The 4fδ level of AlH¹³⁺ at R = 0.5 bohr

An electron in ℝ³ has H = −½Δ − 13/r_A − 1/r_B in atomic units, with A and B fixed 0.5 apart. In ξ = (r_A+r_B)/0.5 and η = (r_B−r_A)/0.5, 4fδ has axial angular momentum m = 2, no node in ξ and one node in η. We enclose the 4fδ eigenvalue E.

Bounds are rounded outwards (lower ones down, upper ones up). Gaps and percentages come from the printed numbers, unless stated otherwise.

At R = 0 the level is the 4f state of charge 14, at −49/8. 3dδ and 4fδ never cross, so at large R they end at −169/18 (n = 3 on A) and −169/32 (n = 4 on A), 4fδ with parabolic numbers n₁ = 0, n₂ = 1. The united-atom series −49/8 estimates −6.1250, without proof.

With E = −8p², 2r_Ar_B(H−E) splits into
X = −∂(ξ²−1)∂ + 4/(ξ²−1) + p²(ξ²−1) − 7ξ on ξ > 1 and Y = −∂(1−η²)∂ + 4/(1−η²) + p²(1−η²) − 6η on |η| < 1.
Let α be X's lowest eigenvalue, and β Y's second. Both grow with p, and they cancel at the p of 4fδ. So any p and λ with α ≥ λ ≥ −β prove E ≥ −8p², and the reverse inequalities prove the reverse.

For a lower bound take p = 0.875 and λ = −12.48, and put ν = 7/2p = 4 and x = 1.75(ξ−1). Expand in Laguerre functions, f = x e^(−x/2) Σ cₖLₖ⁽²⁾(x), whose squared norms go as the binomials C(k+2,2). X is the diagonal 3.5(k+3/2) − ν(ν−1) − 7, plus D†D with D = x d/dx + x/2 − 3, minus 3.5/(x+3.5). D†D is a sum of squares that link neighbouring k. The last term is −1 plus more squares, since f²x/(x+3.5) is the minimum of (f−d)² + xd²/3.5 over a second series d with coefficients dₖ. Dropping the squares that reach k ≥ 3 can only lower X + 12.48. It leaves a diagonal tail ≥ 8.23 and this form, exact in the proof and rounded here:
−2.27c₀² + 3.69c₁² + 28.38c₂² + (2c₀ + 3c₁)² + 3(c₁ + 4c₂)² + (c₀ − d₀)² + 3(c₁ − d₁)² + 6(c₂ − d₂)² + 0.8571(d₀ − d₁)² + 3.429(d₁ − d₂)².
Gaussian elimination, here and below on the exact form, gives the pivots 1.86 (d₀), 2.19 (c₀), 6.79 (d₁), 1.82 (c₁), 7.28 (d₂), 3.22 (c₂). Each negative one counts an eigenvalue under λ, and with no negative pivot, α ≥ −12.48.

On series Σ (2l+1)uₗPₗ⁽²⁾(η) of associated Legendre functions, Y − 12.48 has the form Σ C(l+2,4)[(2l+1)(l²+l−18.48)uₗ² + 6(l+3)(uₗ−uₗ₊₁)² + 0.765625(l+3)(l+4)(uₗ−uₗ₊₂)²/(2l+3)]. Dropping the squares that reach l ≥ 7 leaves a tail ≥ 37.52 and this symmetric 5×5 band matrix:
l | diagonal | to l+1 | to l+2 | pivot
2 | −29.12 | −30 | −3.281 | −29.1
3 | 1.065 | −180 | −17.86 | 32.0
4 | 1077 | −630 | −58.47 | 102
5 | 6763 | −1680 | – | 1530
6 | 23142 | – | – | 20227
With one negative pivot, β ≥ 12.48 and E ≥ −8(0.875)² ≥ −6.125.

For an upper bound keep every square, but set the coefficients with k ≥ 3 or l ≥ 7 to zero, which can only raise α and β. At p = 0.87, λ = −12.6 and ν = 350/87, X + 12.6 gives
−2.341c₀² + 3.416c₁² + 27.71c₂² + (2.023c₀ + 3c₁)² + 3(1.023c₁ + 4c₂)² + 6(0.02299c₂)² + (c₀ − d₀)² + 3(c₁ − d₁)² + 6(c₂ − d₂)² + 0.8621(d₀ − d₁)² + 3.448(d₁ − d₂)² + 8.621d₂²,
which is about −2.4 at (d₀, c₀, d₁, c₁, d₂, c₂) = (6, 13, −1, −5, 0, 1), so α < −12.6. Y − 12.6 gives Σ C(l+2,4)[(2l+1)(l²+l−18.6)uₗ² + 6(l+3)(uₗ−uₗ₊₁)² + 0.7569(l+3)(l+4)(uₗ−uₗ₊₂)²/(2l+3)]:
l | diagonal | to l+1 | to l+2 | pivot
2 | −29.76 | −30 | −3.244 | −29.8
3 | −3.339 | −180 | −17.66 | 26.9
4 | 1060 | −630 | −57.80 | −100
5 | 6863 | −1680 | – | 12395
6 | 27130 | – | – | 27037
With 2 negative pivots, β < 12.6 and E < −6.055.

Keeping N Laguerre and L Legendre terms, and tuning p, gives these bounds on E. The spreads are the distances between the two bounds on α, and on β, at the true p.
N | L | α spread | β spread | lower | upper | gap/(−E) | time
0 | 0 | – | – | −12.0 | none | – | 5 ms
2 | 3 | 0.3 | 1 | −6.67 | −6.01 | 11% | 8 ms
3 | 5 | 1×10⁻⁷ | 0.001 | −6.11612 | −6.11549 | 0.010% | 7 ms
3 | 7 | 1×10⁻⁷ | 2×10⁻⁷ | −6.11550551 | −6.11550537 | 2.3×10⁻⁶% | 6 ms
The first row, with no squares, solves 6p + 3.5/p − 12.25/p² = 2. With long cuts but one whole group of squares omitted, the bound is −9.98 without 6(1−η) (63% too low), −6.86 without D†D (12% too low), −6.37 without the differences of the dₖ (4.2% too low) and −6.36 without p²(1−η²) (4.0% too low). The estimate −6.1250 was 0.16% too low.

Uncertified, the eigenfunctions of X and Y for 4fδ have ⟨ξ⟩ = 4.161, ⟨ξ²⟩ = 19.47, ⟨η⟩ = 0.017 and ⟨η²⟩ = 0.302. So ⟨1/r_A⟩ = 4(4.161 + 0.017)/(19.47 − 0.302) = 0.872, ⟨1/r_B⟩ = 4(4.161 − 0.017)/(19.47 − 0.302) = 0.865. Their unrounded values give ⟨−½Δ⟩ = 6.08 and, by the virial theorem, dE/dR = 0.067.

Going through the components of 4f, cuts that reach a gap of 0.01% before rounding give:
level | ξ, η nodes | p | N | L | E
4fσ | 0, 3 | 0.88 | 4 | 8 | [−6.1969, −6.1968]
4fπ | 0, 2 | 0.88 | 4 | 7 | [−6.1691, −6.1690]
4fδ | 0, 1 | 0.87 | 3 | 6 | [−6.1156, −6.1155]
4fφ | 0, 0 | 0.87 | 3 | 4 | [−6.0574, −6.0568]
This proves 4fσ < 4fπ < 4fδ < 4fφ.